32 + 4 unequal charges on the sphere S⁴ with the Coulomb repulsion 1/r

36 classical particles lie on the unit sphere in ℝ⁵: 32 of kind A with charge q = 1 and 4 of kind B with charge q = 10. A pair at chord distance r has the energy qq′ times 1/r. Enclose the lowest total energy E₀.

Bounds are rounded outwards (lower ones down, upper ones up). Unless stated otherwise, gaps come from the printed bounds, and shares of the gap are rounded so that they add up.

With t = x·y = 1 − r²/2, two unit charges have f(t) = 1/(2 − 2t)^(1/2). The zonal polynomials of S⁴ are P₁ = t, P₂ = (5t² − 1)/4, P₃ = (7t³ − 3t)/4, P₄ = (21t⁴ − 14t² + 1)/8, … By the addition theorem, Σ_ij z_i z_j P_k(t_ij) ≥ 0 for any weights z.

First take z = q. Then any h = Σ c_k P_k ≤ f with c₁, c₂, … ≥ 0 gives E₀ ≥ [5184c₀ − 432h(1)]/2, as Σq = 72 and Σq² = 432. That is the Delsarte–Yudin problem for M = 12 equal particles. If their low multipoles vanished, a particle's partners would have Σ t^j = M⟨t^j⟩ − 1, with the uniform average ⟨t^j⟩, that is −1, 1.4, −1, 0.0286, … The best h of degree m touches f at the nodes t of their Gauss or Radau rule, with weights w, and proves 216 Σ w f. The table uses the unrounded t and w.
m | t (w) | f(t) | lower bound
1 | −1/11 (11) | 0.6770 | 1608.5
2 | −1 (1.38), 1/25 (9.62) | 0.5000, 0.7217 | 1648.4
3 | −0.755 (2.34), 0.088 (8.66) | 0.5338, 0.7406 | 1655.1

A single h touches f at the same t for all pairs, whatever their charges. Instead give pairs of the kinds a and b their own h_ab = c_ab + Σ G_k[a, b] P_k ≤ f. If the matrices G_k are positive semidefinite, each multipole term T_k = ½ Σ_ij q_i q_j G_k[a_i, a_j] P_k(t_ij) is nonnegative, and E is a constant plus Σ_pairs qq′(f − h_ab) + Σ T_k. A certificate of degree 4, checked in interval arithmetic, is
h_AA = 0.77819 + 0.4977 P₁ + 0.3608 P₂ + 0.2357 P₃ + 0.0944 P₄
h_AB = 0.75552 + 0.4005 P₁ + 0.192 P₂ + 0.0485 P₃ − 0.0106 P₄
h_BB = 0.72889 + 0.3223 P₁ + 0.1022 P₂ + 0.01 P₃ + 0.0012 P₄
The G_k pass an exact positivity test, with determinants 8.5×10⁻⁶, 9.8×10⁻⁶, 4.8×10⁻⁶, 9.2×10⁻⁷. The constant is qq′c_ab for each pair, less ½q² Σ_k G_k[a, a] for each particle:
E₀ ≥ 496 × 0.77819 + 1280 × 0.75552 + 600 × 0.72889 − 16 × 1.1886 − 200 × 0.4357 = 1684.22424.

Semidefinite programs give the best certificates. The middle columns are the dual optimum's nearest shell with at least 0.05 partners, as t (partners), and are uncertified.
degree | A around A | A around B | B around B | lower bound | seconds
1 | 0.052 (31) | −0.08 (32) | −0.23 (3) | 1613.8 | 0.04
2 | 0.275 (25.64) | 0.051 (28.01) | −0.231 (3) | 1658.8 | 0.06
4 | 0.553 (12.92) | 0.128 (25.47) | −0.225 (2.74) | 1684.29 | 0.1
5 | 0.599 (10.68) | 0.168 (21.29) | −0.212 (2.99) | 1687.65 | 0.1
6 | 0.607 (10.16) | 0.17 (20.93) | −0.204 (3) | 1687.94 | 0.2
10 | 0.604 (10.28) | 0.174 (20.61) | −0.202 (3) | 1687.98 | 0.3
18 | 0.604 (10.28) | 0.174 (20.61) | −0.202 (3) | 1687.98 | 0.5

The best of 800 numerical descents has its nearest pairs in these ranges (up to four in a row).
pairs | t (partners) | energy of all such pairs
A around A | 0.71 to 0.36 (11), 0.29 to −0.36 (14.75), −0.43 to −0.66 (3), −0.73 to −0.86 (2.25) | 400.671
A around B | 0.25 to 0.03 (20), −0.25 (1), −0.39 to −0.47 (5), −0.56 to −0.61 (4.5) | 904.033
B around B | −0.19 to −0.23 (3) | 384.320
So 1687.98 ≤ E₀ ≤ 1689.03. Relative to the correlation energy (the 211.8 saved over random positions), the gap is 16% with a single h of degree 3, and with matrices 36% at degree 1, 14% at 2, 2.2% at 4, 0.65% at 5, 0.51% at 6, 0.50% at 10 and 0.50% at 18.

From unrounded values, the last gap comes from f − h on AA pairs (29%), T₆ (19%), f − h on AB pairs (17%), T₅ (12%) and other terms, each no larger (23% in all). In the degree-18 certificate, the top eigenvectors of G₁, G₂, …, times the charges, weight a B 7.87, 4.98, 1.71, −0.94, −1.98, −0.89 times as much as an A, against the charge ratio 10.